A particle in a floor plan of 14 rectangles

· A · · ·
B C D E F
G H I J K
L · M N ·

The columns are 2, 3, 1, 1 and 2 wide, and the rows, from the top, 1, 2, 2 and 2 high. Bound the lowest eigenvalue λ of the continuum −∇² in the lettered region, with ψ = 0 on its walls. Which shared edges matter most to the lower bound?

Bounds are rounded outwards (lower ones down, upper ones up). Gaps and losses come from the printed bounds.

Enlarging the region lowers λ, so the enclosing 9×7 box gives λ ≥ π²(1/81 + 1/49) ≥ 0.3232. Rounding it into a disc of the same area 47 also lowers it (Faber–Krahn), so λ ≥ 2.4048²π/47 ≥ 0.3865. Along a wall-to-wall chord of length ℓ, the kinetic energy is at least π²/ℓ² per unit probability. Summed over the axis-parallel chords through a point, 1/ℓ² is 1/81 + 1/36 = 13/324 in B, D, E, G, I and J; 1/81 + 1/25 = 106/2025 in C and H; 1/81 + 1/16 = 97/1296 in F and K; 1/25 + 1/9 = 34/225 in A; 1/36 + 1/4 = 5/18 in L, M and N. So λ ≥ 13π²/324 ≥ 0.3960.

The inscribed 9×4 rectangle BCDEFGHIJK gives λ ≤ 97π²/1296 ≤ 0.7387. A better trial state mixes the normalized ground states of three rectangles, each extended by zero: u₁ on BCDEFGHIJK (9×4, level 0.7387), u₂ on ACH (3×5, level 1.492) and u₃ on DEIJMN (2×6, level 2.742). Where they overlap, (∫uᵢuⱼ, ∫∇uᵢ·∇uⱼ) is (0.625, 0.324) for u₁u₂; (0.416, 0.165) for u₁u₃. These are rounded to the safe side, and ψ = 10u₁ + 2u₂ + u₃ has ∫ψ² ≥ 138.32 and ∫|∇ψ|² ≤ 98.84, so λ ≤ 0.7146.

Hersch's method gives each shared edge its own number p, and adds p∫ψ² over that edge to the energy on one side and −p∫ψ² on the other, which changes nothing in total. Each rectangle then separates into intervals with these Robin coefficients at their ends (∞ at walls), and λ is at least the lowest rectangle's level. The table gives each interval's two coefficients and its ground state, with rounded constants and coordinates measured within the rectangle, and adds up the exact levels, each rounded down.

rectangle | x ends: ground state | y ends: ground state | level ≥
A | (∞, ∞): sin(πx/3) | (−1.16, ∞): sinh(0.704(1−y)) | 1.096 − 0.496 = 0.600
B | (∞, −0.59): sinh(0.374x) | (0.12, ∞): sin(0.855(2−y)) | −0.140 + 0.731 = 0.591
C | (0.59, 0.27): cos(0.472x − 0.90) | (0.07, 1.16): sin(0.603(2−y) + 0.48) | 0.222 + 0.364 = 0.586
D | (−0.27, 0.28): sinh(0.256(1−x) + 1.5) | (0.04, ∞): sin(0.810(2−y)) | −0.066 + 0.656 = 0.590
E | (−0.28, 0.43): sin(0.168(1−x) + 0.37) | (−0.06, ∞): sin(0.745(2−y)) | 0.028 + 0.555 = 0.583
F | (−0.43, ∞): sin(0.320(2−x)) | (−0.12, ∞): sin(0.701(2−y)) | 0.102 + 0.490 = 0.592
G | (∞, −0.25): sin(0.583x) | (1.38, −0.12): sin(0.494y + 0.34) | 0.339 + 0.244 = 0.583
H | (0.25, −0.06): cos(0.201x − 0.89) | (∞, −0.07): sin(0.738y) | 0.040 + 0.544 = 0.584
I | (0.06, 0.22): cos(0.517x − 0.12) | (1.46, −0.04): sin(0.565y + 0.37) | 0.267 + 0.319 = 0.586
J | (−0.22, 0.59): cos(0.462x + 0.44) | (1.29, 0.06): sin(0.613y + 0.44) | 0.213 + 0.375 = 0.588
K | (−0.59, ∞): sinh(0.374(2−x)) | (∞, 0.12): sin(0.855y) | −0.140 + 0.731 = 0.591
L | (∞, ∞): sin(πx/2) | (∞, −1.38): sinh(1.37y) | 2.467 − 1.873 = 0.594
M | (∞, 0.12): sin(1.64x) | (∞, −1.46): sinh(1.45y) | 2.701 − 2.107 = 0.594
N | (−0.12, ∞): sin(1.49(1−x)) | (∞, −1.29): sinh(1.27y) | 2.221 − 1.624 = 0.597

Hence λ ≥ 0.583, set by E and G. Subdividing tightens this. Each row below uses the optimal p on its grid for the lower bound, and Rayleigh–Ritz with piecewise biquadratic functions for the upper one. Graded parts grow as 1:3:5:… from both ends.

parts per side | numbers p | functions | lower | upper | gap/upper | time
1 | 18 | 37 | 0.587 | 0.635 | 7.6% | 10 ms
2 equal | 92 | 185 | 0.599 | 0.629 | 4.8% | 20 ms
4 equal | 408 | 817 | 0.611 | 0.626 | 2.4% | 50 ms
8 equal | 1712 | 3425 | 0.6180 | 0.6245 | 1.0% | 0.2 s
8 graded | 1712 | 3425 | 0.6208 | 0.6239 | 0.50% | 0.1 s
16 graded | 7008 | 14017 | 0.62288 | 0.62376 | 0.14% | 0.8 s

The certificate's 0.583 closes 82% of the gap between the chords' 0.3960 and the upper bound 0.62376.

The undivided rectangles give 0.5874 with optimal p. Here one edge at a time is held at p = 0, a plain Neumann cut, and the others are re-optimized.

edge | size of its best p | λ ≥ | loss
A–C | 1.16 | 0.4312 | 0.1562
B–C | 0.59 | 0.5354 | 0.0520
I–M | 1.46 | 0.5511 | 0.0363
J–K | 0.59 | 0.5540 | 0.0334
C–D | 0.27 | 0.5608 | 0.0266
J–N | 1.29 | 0.5637 | 0.0237
G–L | 1.38 | 0.5712 | 0.0162
E–F | 0.44 | 0.5755 | 0.0119
D–E | 0.29 | 0.5761 | 0.0113
I–J | 0.22 | 0.5764 | 0.0110
G–H | 0.25 | 0.5792 | 0.0082
C–H | 0.07 | 0.5813 | 0.0061
H–I | 0.06 | 0.5861 | 0.0013
B–G | 0.12 | 0.5863 | 0.0011

No other edge costs more than the last row. The largest p, 1.46 at I–M, isn't the most needed: its two rectangles hold 9.4% of the best trial state, and those of A–C hold 35%.